Three-index conditions on a few orbitals: the H₆²⁺ ring at 1.00 Å, (4e, 6o)

The 6 protons lie in order on a regular polygon with the side 1.00 Å. H is the Coulomb Hamiltonian of 4 electrons in the 6 natural orbitals of a ¹Ag CASSCF/cc-pVDZ solution. This finite model is defined by its integrals in double precision, and its lower bounds say nothing about the continuum.

Orbitals (D2h labels; main atomic weights):
1 (ag): σ; H2/H3/H5/H6 1s 64%, H1/H4 1s 31%
2 (b₁u): σ; H1/H4 1s 56%, H2/H3/H5/H6 1s 42%
3 (b₂u): σ
4 (b₃g): σ*
5 (ag): σ*; H1/H4 1s 57%, H2/H3/H5/H6 1s 32%, non-valence 11%
6 (b₁u): σ*; H2/H3/H5/H6 1s 50%, H1/H4 1s 29%, non-valence 21%

The determinant Φ with occupations |220000⟩ lies at −1.9270 hartree. E is H's lowest singlet eigenvalue, in millihartree (mEh) from there, and −E will be called the correlation energy. On which orbitals must T1 and T2′ be imposed to mend the DQG lower bound?

Energy bounds are rounded outwards (lower ones down, upper ones up). The gaps and percentages that follow come from the printed numbers.

⟨H⟩ is linear in the one- and two-electron density matrices (the moments), so its minimum under conditions that every state obeys is a lower bound, here certified in interval arithmetic. The minimizing moments are called the optimum. With annihilators a, occupations n = a†a and their total N, ⟨B†B⟩ ≥ 0 for any linear combination B of monomials aa (D), a†a† (Q) or a†a (G). For aaa (T1) or a†aa (T2), the three-electron terms cancel in ⟨B†B + BB†⟩ ≥ 0. T2′ is ⟨B†B + CC†⟩ ≥ 0, where C is of type a†aa and B adds single annihilators to it. The moments are spin-invariant, and obey the sum rules ⟨X(N − 4)⟩ = ⟨XS_z⟩ = 0 for X = 1 or a†a.

Full CI (33 ¹Ag functions) gives a state Ψ with the leading weights |220000⟩ 0.539, |202000⟩ 0.397, |111100⟩ 0.053, |020200⟩ 0.0030, |002200⟩ 0.0027, |110011⟩ 0.0016 and occupations 1.929, 1.141, 0.855, 0.065, 0.007, 0.003. With such a weight, Φ may lie well above the Hartree–Fock determinant, which would make relative gaps look smaller. Ψ proves E ≤ −130.185 and is numerically exact, so a lower bound's gap to that is its own slack. DQG gives E ≥ −142.14 in 0.07 s, a gap of 11.955 mEh, or 9.2% of the correlation energy.

Restricted to k orbitals, T1 and T2′ are matrices with one row for each operator, or k(2k² − k + 1) spin-adapted rows. The DQG optimum, with (uncertified) occupations 1.919, 1.147, 0.830, 0.061, 0.034, 0.010, violates them by over 10⁻⁵ on 2 of the 15 pairs, 13 of the 20 triples and 15 of the 15 quadruples of orbitals. An eigenvalue is the least value of a condition's mean square over B with coefficients of norm 1. Each line below adds the conditions on one of the most violated sets to DQG, or on all sets of a size at once, as separate matrices.
orbitals | rows | lowest eigenvalue | E ≥ | DQG gap closed
{4,5} | 14 | −0.0033 | −141.88 | 2.2%
{1,4} | 14 | −0.00077 | −142.12 | 0.2%
{1,2,3} | 48 | −0.0064 | −141.48 | 5.5%
{1,2,5} | 48 | −0.0052 | −141.19 | 7.9%
{1,3,5} | 48 | −0.0048 | −141.07 | 9.0%
{1,2,3,4} | 116 | −0.016 | −137.36 | 40%
{1,2,3,5} | 116 | −0.012 | −139.64 | 21%
{1,2,4,5} | 116 | −0.0098 | −139.48 | 22%
{1,3,4,5} | 116 | −0.0088 | −139.94 | 18%
all pairs | 210 | – | −141.86 | 2.3%
all triples | 960 | – | −140.00 | 18%
all quadruples | 1740 | – | −135.98 | 52%

Now grow the best of those quadruples, 1, 2, 3 [σ] and 4 [σ*], by adding each time the orbital that exposes the lowest eigenvalue. The DQG optimum violates T1 on the set. Take B₁ = a₄↓a₄↑a₂↑, B₂ = a₃↓a₃↑a₂↑ and B₃ = a₄↑a₃↑a₁↓ (braces are anticommutators).
rounded mean of | Ψ | DQG
{B₁†, B₁} = n₂↑n₄↑n₄↓ + (1−n₂↑)(1−n₄↑)(1−n₄↓) = 1 − n₂↑ − n₄↑ − n₄↓ + n₂↑n₄↑ + n₂↑n₄↓ + n₄↑n₄↓ | 0.4028 | 0.3965
{B₂†, B₂} = n₂↑n₃↑n₃↓ + (1−n₂↑)(1−n₃↑)(1−n₃↓) | 0.0026 | 0.0111
{B₃†, B₃} = n₁↓n₃↑n₄↑ + (1−n₁↓)(1−n₃↑)(1−n₄↑) | 0.0105 | 0.0051
{B₁†, B₂} = [n₂↑ + (1−n₂↑)]a†₄↑a†₄↓a₃↓a₃↑ = a†₄↑a†₄↓a₃↓a₃↑ | 0.0014 | 0.0006
{B₁†, B₃} = −[n₄↑ + (1−n₄↑)]a†₂↑a†₄↓a₃↑a₁↓ = −a†₂↑a†₄↓a₃↑a₁↓ | −0.0451 | −0.0404
{B₂†, B₃} = [n₃↑ + (1−n₃↑)]a†₂↑a†₃↓a₄↑a₁↓ = a†₂↑a†₃↓a₄↑a₁↓ | −0.0014 | −0.0045
For B = B₁ + 3B₂ + 8B₃, the last column gives ⟨B†B + BB†⟩ = 0.3965 + 9×0.0111 + 64×0.0051 + 6×0.0006 − 16×0.0404 − 48×0.0045 = −0.0360, against 0.3178 in Ψ.
The DQG optimum violates T2′ on the set. Take B₁ = a†₄↓a₃↑a₁↑ and B₂ = a†₁↓a₂↑a₁↑.
rounded mean of | Ψ | DQG
{B₁†, B₁} = n₁↑n₃↑(1−n₄↓) + (1−n₁↑)(1−n₃↑)n₄↓ = n₄↓ + n₁↑n₃↑ − n₁↑n₄↓ − n₃↑n₄↓ | 0.3998 | 0.3927
{B₂†, B₂} = n₁↑(1−n₁↓)n₂↑ + (1−n₁↑)n₁↓(1−n₂↑) | 0.0088 | 0.0014
{B₁†, B₂} = [n₁↑ + (1−n₁↑)]a†₁↓a†₃↑a₄↓a₂↑ = a†₁↓a†₃↑a₄↓a₂↑ | 0.0451 | 0.0404
In the last column the cross term's size exceeds the Cauchy–Schwarz limit √(0.3927×0.0014) = 0.0234. For B = B₁ − 7B₂, ⟨B†B + BB†⟩ = 0.3927 + 49×0.0014 − 14×0.0404 = −0.1043, against 0.1996 in Ψ. With 116 rows on {1,2,3,4} (0.2 s), E ≥ −137.36: 40% of the DQG gap is closed.

Adding orbital 5 or 6 would expose an eigenvalue of −0.012 or −0.0019, so 5 [σ*] is next. The previous optimum violates T1 on the enlarged set. Take B₁ = a₅↑a₄↑a₂↓, B₂ = a₅↑a₄↓a₂↑, B₃ = a₅↑a₃↑a₁↓ and B₄ = a₃↑a₂↓a₂↑.
rounded mean of | Ψ | optimum
{B₁†, B₁} = n₂↓n₄↑n₅↑ + (1−n₂↓)(1−n₄↑)(1−n₅↑) = 1 − n₂↓ − n₄↑ − n₅↑ + n₂↓n₄↑ + n₂↓n₅↑ + n₄↑n₅↑ | 0.41947 | 0.41493
{B₂†, B₂} = n₂↑n₄↓n₅↑ + (1−n₂↑)(1−n₄↓)(1−n₅↑) | 0.41974 | 0.41002
{B₃†, B₃} = n₁↓n₃↑n₅↑ + (1−n₁↓)(1−n₃↑)(1−n₅↑) | 0.02572 | 0.02097
{B₄†, B₄} = n₂↑n₂↓n₃↑ + (1−n₂↑)(1−n₂↓)(1−n₃↑) | 0.00195 | 0.00561
{B₁†, B₂} = [n₅↑ + (1−n₅↑)]a†₂↓a†₄↑a₄↓a₂↑ = a†₂↓a†₄↑a₄↓a₂↑ | −0.01744 | −0.01638
{B₁†, B₃} = [n₅↑ + (1−n₅↑)]a†₂↓a†₄↑a₃↑a₁↓ = a†₂↓a†₄↑a₃↑a₁↓ | −0.09073 | −0.07967
{B₁†, B₄} = −[n₂↓ + (1−n₂↓)]a†₄↑a†₅↑a₃↑a₂↑ = −a†₄↑a†₅↑a₃↑a₂↑ | −0.00055 | −0.00909
{B₂†, B₃} = [n₅↑ + (1−n₅↑)]a†₂↑a†₄↓a₃↑a₁↓ = a†₂↑a†₄↓a₃↑a₁↓ | 0.04507 | 0.04076
{B₂†, B₄} = [n₂↑ + (1−n₂↑)]a†₄↓a†₅↑a₃↑a₂↓ = a†₄↓a†₅↑a₃↑a₂↓ | 0.00044 | 0.01127
{B₃†, B₄} = −[n₃↑ + (1−n₃↑)]a†₁↓a†₅↑a₂↓a₂↑ = −a†₁↓a†₅↑a₂↓a₂↑ | 0.00018 | −0.00105
For B = 2B₁ − B₂ + 9B₃ + 6B₄, the last column gives ⟨B†B + BB†⟩ = 4×0.41493 + 0.41002 + 81×0.02097 + 36×0.00561 + 4×0.01638 − 36×0.07967 − 24×0.00909 − 18×0.04076 − 12×0.01127 − 108×0.00105 = −0.03281, against 0.24432 in Ψ.
The previous optimum violates T2′ on the enlarged set. Take B₁ = a†₄↓a₅↑a₂↑ and B₂ = a†₅↓a₅↑a₃↑.
rounded mean of | Ψ | optimum
{B₁†, B₁} = n₂↑(1−n₄↓)n₅↑ + (1−n₂↑)n₄↓(1−n₅↑) = n₄↓ − n₂↑n₄↓ + n₂↑n₅↑ − n₄↓n₅↑ | 0.0084 | 0.0072
{B₂†, B₂} = n₃↑n₅↑(1−n₅↓) + (1−n₃↑)(1−n₅↑)n₅↓ | 0.0012 | 0.0013
{B₁†, B₂} = −[n₅↑ + (1−n₅↑)]a†₂↑a†₅↓a₄↓a₃↑ = −a†₂↑a†₅↓a₄↓a₃↑ | −0.0006 | −0.0044
In the last column the cross term's size exceeds the Cauchy–Schwarz limit √(0.0072×0.0013) = 0.0031. For B = B₁ + 2B₂, ⟨B†B + BB†⟩ = 0.0072 + 4×0.0013 − 4×0.0044 = −0.0052, against 0.0108 in Ψ. With 230 rows on {1,2,3,4,5} (0.3 s), E ≥ −133.16: 75% of the DQG gap is closed.

Orbital 6 [σ*] comes last. The previous optimum violates T2′ on the enlarged set. Take B₁ = a†₅↓a₆↑a₃↑ and B₂ = a†₆↓a₅↑a₃↑.
rounded mean of | Ψ | optimum
{B₁†, B₁} = n₃↑(1−n₅↓)n₆↑ + (1−n₃↑)n₅↓(1−n₆↑) = n₅↓ − n₃↑n₅↓ + n₃↑n₆↑ − n₅↓n₆↑ | 0.0020 | 0.0021
{B₂†, B₂} = n₃↑n₅↑(1−n₆↓) + (1−n₃↑)(1−n₅↑)n₆↓ | 0.0013 | 0.0003
{B₁†, B₂} = −[n₃↑ + (1−n₃↑)]a†₆↑a†₆↓a₅↓a₅↑ = −a†₆↑a†₆↓a₅↓a₅↑ | −0.0011 | −0.0014
In the last column the cross term's size exceeds the Cauchy–Schwarz limit √(0.0021×0.0003) = 0.0008. For B = B₁ + 2B₂, ⟨B†B + BB†⟩ = 0.0021 + 4×0.0003 − 4×0.0014 = −0.0023, against 0.0028 in Ψ. With 402 rows on {1,2,3,4,5,6} (0.5 s), E ≥ −130.684: 96% of the DQG gap is closed, and 0.499 mEh (0.38% of the correlation energy) is left.

Leaving one orbital out loses part of the full gain, from DQG to T1 and T2′ on all orbitals:
orbital | occupation in Ψ | E ≥ | share of the full gain lost
1 [σ] | 1.929 | −137.87 | 63%
2 [σ] | 1.141 | −138.02 | 64%
3 [σ] | 0.855 | −137.86 | 63%
4 [σ*] | 0.065 | −137.55 | 60%
5 [σ*] | 0.007 | −136.44 | 50%
6 [σ*] | 0.003 | −133.16 | 22%

So 5 of the 6 orbitals, with 57% of the rows, bring 78% of what all 6 gain.